Young-diagram inequalities for the SU(4) two-leg ladder

For each n ∈ ℤ, the sites aₙ and bₙ have four states (colours), P swaps two sites, and

H = Σₙ [4 [P(aₙ, aₙ₊₁) + P(bₙ, bₙ₊₁)] + P(aₙ, bₙ)].

Bound the ground-state energy per cell, e, in exact rationals.

Bounds are rounded outwards (lower ones down, upper ones up). The gap and percentages come from the printed bounds.

Averaged over n, let x = ⟨P(aₙ, aₙ₊₁) + P(bₙ, bₙ₊₁)⟩/2 and y = ⟨P(aₙ, bₙ)⟩, so that e = 8x + y. A block here is two groups of sites, with one coupling inside each and one between them. The sum P(A) of all swaps in a group equals Σ(column − row) over the boxes of its Young diagram, which has at most four rows and is written by row lengths. The swaps across are P(A; B) = P(A ∪ B) − P(A) − P(B), and α⊗β → γ gives the diagrams of A, B and A ∪ B. A block's lowest level, averaged over its images under the lattice's symmetries, is a linear inequality on the means, and a linear program combines these.

Single bonds give x ≥ −1 and y ≥ −1, so e ≥ −8 − 1 = −9. Such blocks of three, four, five or six gain nothing in x and y alone.

Bring in the uncoupled p = ⟨P(aₙ, aₙ₊₂) + P(bₙ, bₙ₊₂)⟩/2, which must cancel in the end:
- P(a₁, b₂, a₃, a₄; a₂) is least for [211]⊗[1] → [2111], at −5 + 2 = −3, so 2x + y + p ≥ −3.
- 2P(a₁, a₃; a₂) − P(a₁, a₃) is least for [11]⊗[1] → [111], at 2(−3 + 1) − (−1) = −3, tied with [2]⊗[1] → [21], so 4x − p ≥ −3.
Then e = 2x + (2x + y + p) + (4x − p) ≥ −2 − 3 − 3 = −8. An optimal point is x = −1, y = 0, p = −1.

All two-group blocks of up to six among seven consecutive sites (ordered a₁, b₁, a₂, …), with 7 unknowns, stay at −8. The uncoupled p was picked with hindsight, by trying subsets of the means in this program's certificate.

From above, take products of antisymmetrized blocks. A swap is −1 inside one, and between blocks its mean is the chance of equal colours. Periods of 1, 2, 3 and 4 cells were searched.
- Single sites, repeated every two cells: give colour 1 to a₁, b₂ and colour 2 to b₁, a₂. Then x = 0 and y = 0, so e ≤ 0.
- Pairs, repeated every four cells: antisymmetrize a₁a₂ in colours {1, 2}, b₁b₂ in colours {3, 4}, a₃a₄ in colours {3, 4} and b₃b₄ in colours {1, 2}. Then x = (−4×1 + 4×0)/8 = −1/2 and y = 0, so e ≤ −4.
- Up to four sites, repeated every four cells: antisymmetrize a₁a₂a₃a₄ in a singlet and b₁b₂b₃b₄ in a singlet. Then x = (−6×1 + 2×1/4)/8 = −11/16 and y = 1/4, so e ≤ −21/4 = −5.25.

Numerically, weighted clusters of 8 sites certify e ≥ −7.817 (1 s), and a matrix-product state of bond dimension 32 certifies e ≤ −6.147 (12 s). The gap between the rational bounds −8 and −21/4 is 2.75, about 33% of the best upper bound's depth below the infinite-temperature energy of 2.25.

The matrix-product state has x = −0.770, y = 0.013 and p = −0.239 (uncertified).